The transverse-field Ising model on a strip of 5 edge-sharing triangles, at Γ = 0.5

With Pauli matrices on 7 sites, H = C − Γ Σ Xᵢ and C = Σ J ZᵢZⱼ over 11 bonds:
J = 1 on 1–2, 1–3, 2–4, 3–5, 4–6, 5–7, 6–7
J = −1 on 2–3, 3–4, 4–5, 5–6
Bound the lowest energy E₀.

Bounds are rounded outwards (lower ones down, upper ones up), and the values g(b) are rounded down before they are summed. Errors come from the printed bounds.

C is least, −7, in 4 configurations, such as {1,5,6} down, which frustrates 2–4, 4–5. So −7 − 7×0.5 = −10.5 ≤ E₀ ≤ −7. Give each site half of its bonds' energy, of size at most ½Σ|J|. Xᵢ anticommutes with that, so E₀ ≥ −2×√(0.5² + 1²) − 2×√(0.5² + 1.5²) − 3×√(0.5² + 2²) ≥ −11.584. That ignores frustration. Sharing out only 0.25C, and bounding the rest by C's minimum, E₀ ≥ −0.75×7 − 2×√(0.5² + 0.25²) − 2×√(0.5² + 0.375²) − 3×√(0.5² + 0.5²) ≥ −9.740.

No off-diagonal element is positive, so E₀ ≥ min Hψ/ψ over configurations, for any ψ > 0 (Barta). Take ψ = r^(C/2) with r = 0.59. If flipping site i raises C by 2bᵢ, then Hψ/ψ = Σ g(bᵢ) with g(b) = −b/2 − 0.5×0.59ᵇ, which is at least −2.061 at b = 4, −1.603 at 3, −1.175 at 2, −0.795 at 1, −0.5 at 0, −0.348 at −1, −0.437 at −2, −0.935 at −3, −2.127 at −4. The worst configuration at each value of C:
C | configurations | down spins of the worst | Hψ/ψ
−7 | 4 | {1,5,6} | g(4) + g(3) + 3g(2) + g(1) + g(0) ≥ −8.484
−5 | 12 | {1,4,5} | g(3) + 4g(2) + g(0) + g(−1) ≥ −7.151
−3 | 16 | {2,3} | g(3) + 3g(2) + g(0) + g(−1) + g(−2) ≥ −6.413
−1 | 32 | {1,5} | g(4) + g(2) + g(1) + 2g(0) + g(−2) + g(−3) ≥ −6.403
1 | 36 | {1,4,6} | g(3) + g(2) + 2g(0) + g(−1) + g(−2) + g(−4) ≥ −6.69
3 | 12 | {3} | g(2) + 2g(0) + g(−1) + 2g(−2) + g(−3) ≥ −4.332
5 | 8 | {2,4} | g(1) + g(0) + g(−1) + 3g(−2) + g(−4) ≥ −5.081
7 | 8 | {2,4,6} | 2g(0) + 2g(−1) + 3g(−4) ≥ −8.077
So Barta's bound is E₀ ≥ −8.484.

The eigenvector certifies −7.88243 ≤ E₀ ≤ −7.88242. It has mean X ≈ 0.37, and weight ≈ 0.89 on the 4 minima of C. Optimized Barta and Rayleigh bounds, with sizes counted after symmetry, and errors from that upper end relative to the 0.88242 that it gains below −7:
  log ψ ∝ C (1 parameter): −8.467 (66%) and −7.629 (29%)
  a weight per bond (6 parameters): −7.999 (13%) and −7.792 (10%)
  + ZᵢZⱼ at distance 2 (10 parameters): −7.937 (6.2%) and −7.855 (3.1%)
  + all ZᵢZⱼ (12 parameters): −7.912 (3.4%) and −7.867 (1.7%)
  + any function of each bᵢ (17 parameters): −7.902 (2.2%) and −7.8757 (0.76%)
Minimizing ⟨H⟩ subject only to ⟨O†O⟩ ≥ 0 needs no enumeration. It gives −8.261 (43%; 40 moments) with O spanned by 1 and single Paulis, −8.079 (22%; 82 moments) with bond ZZ too and −7.8857 (0.37%; 438 moments, 0.2 s) with all bond strings.

The two simple lower bounds at other fields, each retuned, with wC shared out among the sites and the rest bounded by C's minimum:
Γ | w | anticommutation ≥ | r | Barta ≥ | E₀ ≤
0.25 | 0.15 | −8.38 | 0.49 | −7.60 | −7.34
1 | 0.5 | −12.48 | 0.696 | −10.73 | −9.64
3 | 1 | −23.85 | 0.857 | −22.69 | −21.89
10 | 1 | −70.92 | 0.952 | −70.56 | −70.27